An interlayer exciton

The carriers' planes are d = 1 apart, so v = 1/√(r² + 1). In excitonic units the relative motion in the continuum plane has H = −½∇² + V, with V = −v. Enclose E, the lowest level with angular momentum m = 2.

Bounds are rounded outwards (lower ones down, upper ones up), and coefficients so as to lower each tangent and raise the parabola. Gaps and percentages come from the printed numbers.

On radial functions, with measure r dr, H = −½(d²/dr² + (1/r)d/dr) + 2/r² + V. Near 0, v ≈ 1 − 0.5r², and far out v ≈ 1/r − 0.5/r³. Since V ≥ −1/r, the Coulomb level with no nodes, n = 5/2, gives E ≥ −1²/(2·2.5²) = −2/25. V is convex in 1/r, so it lies above its tangent at r = 6.4, −0.0037 − 0.9645/r. Hence E ≥ −0.0037 − 0.9645²/(2·2.5²) ≥ −0.0782. V is concave in r², so it lies below the parabola −0.1649 + 0.0006734r² that touches at r = 9. Its frequency is ω = √0.0013468, so E ≤ −0.1649 + 3ω ≤ −0.0548.

The positive function ψ = r² (r + 0.22)^(0.0858) exp(−0.39r) has
  Hψ/ψ = V − 0.07605 + 1.008462/(r + 0.22) + 0.03921918/(r + 0.22)².
Interval arithmetic shows that this exceeds −0.0779 everywhere, so by Barta's theorem E does too.
Some values, each from the unrounded v:
r | r·v | V | tangent | parabola | Hψ/ψ
0.2 | 0.196 | −0.981 | −4.83 | −0.165 | 1.57
0.8 | 0.625 | −0.781 | −1.21 | −0.164 | 0.169
2 | 0.894 | −0.447 | −0.486 | −0.162 | −0.0610
4 | 0.970 | −0.243 | −0.245 | −0.154 | −0.0774
6 | 0.986 | −0.164 | −0.164 | −0.141 | −0.0773
8 | 0.992 | −0.124 | −0.124 | −0.122 | −0.0768
10 | 0.995 | −0.0995 | −0.100 | −0.0976 | −0.0765
20 | 0.999 | −0.0499 | −0.0519 | 0.104 | −0.0760
40 | 1.00 | −0.0250 | −0.0278 | 0.913 | −0.0759

Temple's E ≥ ⟨H⟩ − variance/(ρ − ⟨H⟩) needs a floor ρ under all but one level of m = 2. The tangent at r = 12, with n = 7/2, gives −0.00058 − 0.9897²/(2·3.5²) ≥ −0.04056. That is used as ρ. The trial φ = r² (1 + 0.5r)exp(−0.5r) has Hφ = r² (0.75 − 0.0625r)exp(−0.5r) + Vφ, so ⟨H⟩ ≈ 0.07500 − 0.15122 = −0.07622, the first term being kinetic, with variance 6.93e-5. Subtracting 6.93e-5/0.0357 gives E ≥ −0.0782.

Lehmann's and Ritz's bounds from r² (1 + αr)exp(−αr), with a geometric sequence of α chosen afresh in each row. The moments (uncertified) are Ritz's, and the variance is that of the mixture with the highest Temple bound. Gaps are relative to the binding at the best upper bound.
functions | first α | ratio | ⟨r⟩ | ⟨v⟩ | variance | lower | upper | gap/binding | seconds, given the α
1 | 0.5 | – | 7.54 | 0.151 | 6.9e-5 | −0.0782 | −0.0762 | 0.026 | 0.007
2 | 0.46 | 2 | 7.88 | 0.148 | 3.3e-6 | −0.076662 | −0.076577 | 0.0011 | 0.009
3 | 0.46 | 1.3 | 7.87 | 0.148 | 9.5e-7 | −0.076615 | −0.076588 | 3.5e-4 | 0.01
5 | 0.4 | 1.3 | 7.90 | 0.148 | 7.7e-8 | −0.0765979 | −0.0765961 | 2.3e-5 | 0.01
8 | 0.2 | 1.5 | 7.90 | 0.148 | 2.4e-9 | −0.076596323 | −0.076596281 | 5.5e-7 | 0.02

So −0.076596323 ≤ E ≤ −0.076596281. Half of the variance comes from r < 2.3 with one function, and from r < 23 with 8. Relative to the binding energy, the earlier lower bounds fall short of the best upper one by 4.4% (Coulomb), 2.1% (tangent) and 1.7% (Barta).

Varying d:
d | tangent | parabola | lower | upper
0.35 | −0.0798 | −0.0554 | −0.079499 | −0.079497
0.7 | −0.0792 | −0.0551 | −0.078166 | −0.078165
1 | −0.0782 | −0.0548 | −0.076597 | −0.076596
1.4 | −0.0766 | −0.0542 | −0.074181 | −0.074180
2.8 | −0.0695 | −0.0512 | −0.065373 | −0.065372